Two strictly correlated electrons in a triple dot

In the continuous plane, the density ρ is a sum of normalized Gaussians ∝ exp(−a|r − R|²) with centres R on the z axis: weight 0.7 with a = 1 at z = 0, weight 0.6 with a = 1 at z = 2 and weight 0.7 with a = 1 at z = 6. At distance d the two electrons repel with 1/d. V is the least mean repulsion of any plan, a joint distribution of their positions with density ρ.

Bounds on V are rounded outwards (lower ones down, upper ones up). Percentages come from the printed numbers.

Let s be the distance from the z axis. Each electron has ⟨z⟩ = 2.7, a variance of 7.01 in z, and ⟨s²⟩ = 0.500. The mean d² is at most 4(7.01 + 0.500), which would need a fixed centre of mass. As 1/d is falling and convex in d², V ≥ 0.182, which misses by 16% of V (in percentages, the best upper bound below stands for V). Independent electrons would repel by 0.638 (uncertified).

Putting them on opposite sides of the axis keeps ρ and maximizes d² = (z − z′)² + (s + s′)², which leaves a transport problem in the half-plane of (z, s). On a mesh, a plan that pairs cells gives an upper bound. A bilinear Kantorovich potential with u(r) + u(r′) ≤ 1/d everywhere gives V ≥ ∫ρu. Both allow for the curvature of 1/d, at most 2/d³, inside the cells, and for the density beyond the mesh.
cells | V ≥ | V ≤ | gap/V | time
18×6 | 0.2014 | 0.2185 | 7.9% | 0.2 s
30×10 | 0.2132 | 0.2169 | 1.7% | 0.5 s
48×16 | 0.21535 | 0.21638 | 0.48% | 5 s
72×24 | 0.21580 | 0.21622 | 0.19% | 52 s
108×36 | 0.215961 | 0.216143 | 0.084% | 690 s

Moving the dots, with their shapes fixed (72×24 cells):
centres | V ≥ | V ≤
0, 0.5, 1.5 | 0.4762 | 0.4779
0, 1, 3 | 0.3481 | 0.3491
0, 3, 9 | 0.1568 | 0.1572

The rest is uncertified, from the finest mesh. For an electron at a given z, the table has the density per unit length, the mean number to its left, its partner's mean position and distance, u on and off the axis, and half the Hartree potential on the axis, which an independent partner would give. Only the potentials' slopes are comparable.
z | per length | number to the left | partner's z | distance | u, s = 0 | u, s = 0.6 | ½v_H
−1 | 0.15 | 0.06 | 2.4 | 3.5 | 0.090 | 0.083 | 0.55
0 | 0.40 | 0.35 | 4.8 | 5.0 | 0.150 | 0.148 | 0.84
1 | 0.27 | 0.69 | 5.9 | 5.2 | 0.184 | 0.181 | 0.81
2 | 0.35 | 1.00 | 5.0 | 4.9 | 0.220 | 0.216 | 0.81
3 | 0.12 | 1.25 | −0.4 | 3.6 | 0.155 | 0.147 | 0.58
4 | 0.01 | 1.30 | −0.3 | 4.5 | 0.091 | 0.087 | 0.44
5 | 0.15 | 1.36 | −0.05 | 5.2 | 0.049 | 0.046 | 0.57
6 | 0.39 | 1.65 | 0.8 | 5.4 | 0.015 | 0.013 | 0.76
7 | 0.15 | 1.94 | 1.8 | 5.3 | −0.021 | −0.023 | 0.51

The plan has a correlation coefficient of −0.55 along the axis and −0.93 across it. Its mean d² is 23.63, against the limit of 30.0, and d has mean 4.792 and spread 0.82. With 1.30 electrons below z = 4, both lie on one side of it with probability 0.30; the least possible is 0.30, and independence gives 0.55.